H₈⁷⁺ as a regular octagon: a lower bound from the local energy of a combination of Slater functions

An electron moves around these fixed nuclei, with positions (x, y, z) in bohr:
  1: charge 1 at (4.7, 0, 0)
  2: charge 1 at (3.33, 3.33, 0)
  3: charge 1 at (0, 4.7, 0)
  4: charge 1 at (−3.33, 3.33, 0)
  5: charge 1 at (−4.7, 0, 0)
  6: charge 1 at (−3.33, −3.33, 0)
  7: charge 1 at (0, −4.7, 0)
  8: charge 1 at (3.33, −3.33, 0)
E is the ground-state energy. In atomic units, without the constant repulsion between the nuclei, H = −∇²/2 + V, where V is the sum over the nuclei of −(charge)/(distance from the nucleus). Write Δ for ∇².
A variational calculation with many Gaussians gives E ≈ −1.8080 (computed). The task is to prove a lower bound without a basis set.

Terms that are alike share a coefficient, and are written as sums:
  Σ is over all the nuclei
  Σ_K is over the pairs (1, 2), (1, 8), (2, 3), (3, 4), (4, 5), (5, 6), (6, 7) and (7, 8), 3.6 apart
  Σ_L is over the pairs (1, 5), (2, 6), (3, 7) and (4, 8), 9.4 apart
Inside a sum, a is the electron's distance from the first nucleus and b from the second. So |∇a| = 1 and Δa = 2/a, and c = ∇a·∇b is the cosine of the angle between the directions to the two nuclei. Also r² = x² + y² + z².

For a positive function P, which may have cusps but no kink across a surface, the local energy of φ = P is
  W = Hφ/φ = V − ΔP/(2P).
For any state ψ, integration by parts gives ⟨ψ|H − W|ψ⟩ = ∫|∇ψ − ψ∇φ/φ|²/2 ≥ 0, so E ≥ inf W (Barta's inequality). If P is a linear combination of fixed functions, W ≥ a given bound is one linear constraint on the coefficients for each point, so the best bound comes from linear programs, and needs no integrals. Only a few constraints are active. Adding a multiple of f to P changes W at the rate ((V − W)f − Δf/2)/P. The sum of these rates, weighted by the active constraints' Lagrange multipliers, is the rate at which the best bound starts to change, so it gives the coefficient's sign. The exception is an f that outgrows P far away, as a negative coefficient would then make P negative. Limits are for ε → 0⁺. Where W diverges, the constraint is that its leading coefficient is not negative, and the rates are those of that coefficient. The rates use the printed coefficients. Multipliers and optimized values are only computed. The multipliers add up to 1, apart from those where W diverges, and negligible ones are left out. “Proved” means that P > 0 and W ≥ the bound were verified for all configurations by interval arithmetic on boxes, with 1/r as a coordinate far away, and with each pole bounded through its coefficient. Proved bounds are rounded down, and the gaps and their percentages come from the bounds and E as printed.

Far away, W tends to −k²/2 if P falls off as exp(−kr), so the bound can only approach E if k ≤ √(−2E) ≈ 1.90. Start with equal orbitals on all the nuclei, P = Σ(exp(−1.6a)). At a nucleus, W has a pole with coefficient 1.6/P minus the charge. For one nucleus of each kind:
  nucleus 1: P ≈ 1.006, coefficient 0.590
No pole is negative, and E ≥ −2.65 is proved, which leaves a gap of 0.84 to the computed E. W is lowest at (0, 0, 0), 4.7 from nuclei 1, 2, 3, 4, 5, 6, 7 and 8, which is constraint (1).

Each new term comes from a scan of simple ones, with exponents and constants sized from the variational calculation. Every candidate in turn is added, with all the coefficients roughly optimized, and is set aside if that fails or makes them very large. One of the rest is picked by how close its bound comes to the computed E, with a penalty for a long formula. The other candidates shown are sampled afterwards, favouring those that gain, but leaving out any that beat it or nearly tie. Pairs of the candidates shown are tried too, though some may be skipped. A pair is kept only if it looks clearly better than those tried that include the term picked and have no tiny coefficient. The search also tries dropping a term that it added earlier. These tries are reported only when they are adopted.

Round 1. About 50 candidates are tried for a term βf, including these:
  f = Σ(a² exp(−1.6a)), Δf = Σ((6 − 9.6a + 2.56a²) exp(−1.6a)). It outgrows P far away, so β ≥ 0.
  f = Σ_K(ab exp(−0.8a − 0.8b)), Δf = Σ_K((2a/b + 2b/a − 1.6a(2 + c) − 1.6b(2 + c) + 2c + 1.28ab(1 + c)) exp(−0.8a − 0.8b)). It outgrows P far away, so β ≥ 0.
  f = Σ_L((a + b)² exp(−0.8a − 0.8b)), Δf = Σ_L((4(a + b)/a − 1.6(a + b)²/a + 4(a + b)/b − 1.6(a + b)²/b + 4(1 + c) − 6.4(1 + c)(a + b) + 1.28(1 + c)(a + b)²) exp(−0.8a − 0.8b)). It outgrows P far away, so β ≥ 0.
  f = Σ_K((a + b)² exp(−0.8a − 0.8b)), Δf = Σ_K((4(a + b)/a − 1.6(a + b)²/a + 4(a + b)/b − 1.6(a + b)²/b + 4(1 + c) − 6.4(1 + c)(a + b) + 1.28(1 + c)(a + b)²) exp(−0.8a − 0.8b)). It outgrows P far away, so β ≥ 0.
With all the coefficients optimized again:
  f | rate at (1) | best β | bound
  Σ(a² exp(−1.6a)) | 12 | 0.50 | −2.14
  Σ_K(ab exp(−0.8a − 0.8b)) | 14 | 0.56 | −2.04
  Σ_L((a + b)² exp(−0.8a − 0.8b)) | 53 | 6.5 | −2.08
  Σ_K((a + b)² exp(−0.8a − 0.8b)) | 57 | 0.30 | −2.02
Keep Σ_K((a + b)² exp(−0.8a − 0.8b)), so that P = Σ(exp(−1.6a)) + β Σ_K((a + b)² exp(−0.8a − 0.8b)).
With β = 0.3, E ≥ −2.03 is proved, which leaves a gap of 0.22.
At the optimum, the active constraints are:
  (1) (0, 0, 0), 4.7 from nuclei 1, 2, 3, 4, 5, 6, 7 and 8: multiplier 0.7
  (2) (0.66, 4.19, 0), 0.83 from nucleus 3: multiplier 0.3

Round 2. About 45 candidates are tried for a term γf, including these:
  f = Σ_K(exp(−0.8a − 1.6b) + exp(−1.6a − 0.8b)), Δf = Σ_K((−1.6/a − 3.2/b + 3.2 + 2.56c) exp(−0.8a − 1.6b) + (−3.2/a − 1.6/b + 3.2 + 2.56c) exp(−1.6a − 0.8b)).
  f = Σ_L((a − b) exp(−1.6a) + (b − a) exp(−1.6b)), Δf = Σ_L((2/a − 2/b − 6.4 + 3.2b/a + 2.56a − 2.56b + 3.2c) exp(−1.6a) + (−2/a + 2/b − 6.4 + 3.2a/b − 2.56a + 2.56b + 3.2c) exp(−1.6b)).
  f = Σ_L(exp(−1.28a − 0.32b) + exp(−0.32a − 1.28b)), Δf = Σ_L((−2.56/a − 0.64/b + 0.1024(17 + 8c)) exp(−1.28a − 0.32b) + (−0.64/a − 2.56/b + 0.1024(17 + 8c)) exp(−0.32a − 1.28b)).
  f = Σ_L((a − b)² exp(−0.8a − 0.8b)), Δf = Σ_L((4(a − b)/a − 1.6(a − b)²/a − 4(a − b)/b − 1.6(a − b)²/b + 4(1 − c) + 1.28(1 + c)(a − b)²) exp(−0.8a − 0.8b)).
  f = Σ(a² exp(−4a)), Δf = Σ((6 − 24a + 16a²) exp(−4a)).
  f = Σ_L((a + b) exp(−0.8a − 0.8b)), Δf = Σ_L((2/a − 1.6(a + b)/a + 2/b − 1.6(a + b)/b − 3.2(1 + c) + 1.28(1 + c)(a + b)) exp(−0.8a − 0.8b)).
  f = z² exp(−3√(2 + r²)), Δf = (2 + 9r²z²/(2 + r²) + 3r²z²/((2 + r²)√(2 + r²)) − 21z²/√(2 + r²)) exp(−3√(2 + r²)).
With all the coefficients optimized again:
  f | rates at (1), (2) | weighted sum | best γ | bound
  Σ_K(exp(−0.8a − 1.6b) + exp(−1.6a − 0.8b)) | −0.0028, 0.049 | 0.013 | 5.1 | −2.019
  Σ_L((a − b) exp(−1.6a) + (b − a) exp(−1.6b)) | 0.12, 0.10 | 0.11 | no gain (meaning under about 1% of what is left to gain)
  Σ_L(exp(−1.28a − 0.32b) + exp(−0.32a − 1.28b)) | 0.0074, 0.011 | 0.0085 | 29 | −1.956
  Σ_L((a − b)² exp(−0.8a − 0.8b)) | −0.073, 0.017 | −0.046 | no gain
  Σ(a² exp(−4a)) | −0.000053, 0.060 | 0.018 | 0.34 | −2.020
  Σ_L((a + b) exp(−0.8a − 0.8b)) | 0.11, −0.00079 | 0.077 | 0.039 | −2.022
  z² exp(−3√(2 + r²)) | −0.12, −0.0000023 | −0.084 | no gain
Keep Σ_L(exp(−1.28a − 0.32b) + exp(−0.32a − 1.28b)), so that P = Σ(exp(−1.6a)) + β Σ_K((a + b)² exp(−0.8a − 0.8b)) + γ Σ_L(exp(−1.28a − 0.32b) + exp(−0.32a − 1.28b)).
With γ = 30 and β = 0.64, E ≥ −1.956 is proved, which leaves a gap of 0.15.
At the optimum, the active constraints are:
  (1) (4, 1.6, 0), 1.7 from nucleus 1: multiplier 0.75
  (2) (4.9, 0.5, 0), 0.54 from nucleus 1: multiplier 0.25

Round 3. About 45 candidates are tried for a term δf, including these:
  f = Σ_K(ab exp(−1.5a − 1.5b)), Δf = Σ_K((2a/b + 2b/a − 6a − 6b + 2c + 4.5ab − 3ac − 3bc + 4.5abc) exp(−1.5a − 1.5b)).
  f = Σ(a² exp(−1.6a)).
  f = Σ_L(ab exp(−0.8a − 0.8b)), Δf = Σ_L((2a/b + 2b/a − 1.6a(2 + c) − 1.6b(2 + c) + 2c + 1.28ab(1 + c)) exp(−0.8a − 0.8b)).
  f = Σ_K((a − b)² exp(−0.8a − 0.8b)), Δf = Σ_K((4(a − b)/a − 1.6(a − b)²/a − 4(a − b)/b − 1.6(a − b)²/b + 4(1 − c) + 1.28(1 + c)(a − b)²) exp(−0.8a − 0.8b)).
  f = Σ_K(exp(−0.8a − 0.8b)), Δf = Σ_K((−1.6/a − 1.6/b + 1.28(1 + c)) exp(−0.8a − 0.8b)).
With all the coefficients optimized again:
  f | rates at (1), (2) | weighted sum | best δ | bound
  Σ_K(ab exp(−1.5a − 1.5b)) | 0.015, −0.0021 | 0.011 | 5.8 | −1.903
  Σ(a² exp(−1.6a)) | 0.12, −0.29 | 0.018 | 0.40 | −1.950
  Σ_L(ab exp(−0.8a − 0.8b)) | 0.000031, −0.0036 | −0.00088 | no gain
  Σ_K((a − b)² exp(−0.8a − 0.8b)) | −0.22, 0.23 | −0.11 | −0.24 | −1.939
  Σ_K(exp(−0.8a − 0.8b)) | 0.034, 0.0017 | 0.026 | 2.3 | −1.919
Keep Σ_K(ab exp(−1.5a − 1.5b)), so that P = Σ(exp(−1.6a)) + β Σ_K((a + b)² exp(−0.8a − 0.8b)) + γ Σ_L(exp(−1.28a − 0.32b) + exp(−0.32a − 1.28b)) + δ Σ_K(ab exp(−1.5a − 1.5b)).
With δ = 6, γ = 30 and β = 0.16, E ≥ −1.905 is proved, which leaves a gap of 0.097.

Round 4. So far k = 1.6. Try other values in P = Σ(exp(−ka)) + β Σ_K((a + b)² exp(−0.5ka − 0.5kb)) + γ Σ_L(exp(−0.8ka − 0.2kb) + exp(−0.2ka − 0.8kb)) + δ Σ_K(ab exp(−1.5a − 1.5b)), optimizing the coefficients for each:
  k = 1.3: −1.865
  k = 1.5: set aside (meaning that the optimization failed, or made a coefficient far larger)
  k = 1.6: −1.903
  k = 1.7: set aside
  k = 1.9: set aside
Keep k = 1.3, so that P = Σ(exp(−1.3a)) + β Σ_K((a + b)² exp(−0.65a − 0.65b)) + γ Σ_L(exp(−0.26a − 1.04b) + exp(−1.04a − 0.26b)) + δ Σ_K(ab exp(−1.5a − 1.5b)).
With δ = 7, γ = 26 and β = 0, E ≥ −1.866 is proved, which leaves a gap of 0.058.
The search went further, but those steps are left out, as each gained little or was not proved.

In all, P = Σ(exp(−1.3a)) + 26 Σ_L(exp(−0.26a − 1.04b) + exp(−1.04a − 0.26b)) + 7 Σ_K(ab exp(−1.5a − 1.5b))
gives E ≥ −1.866. The gap is 3.2% of the binding energy, −E.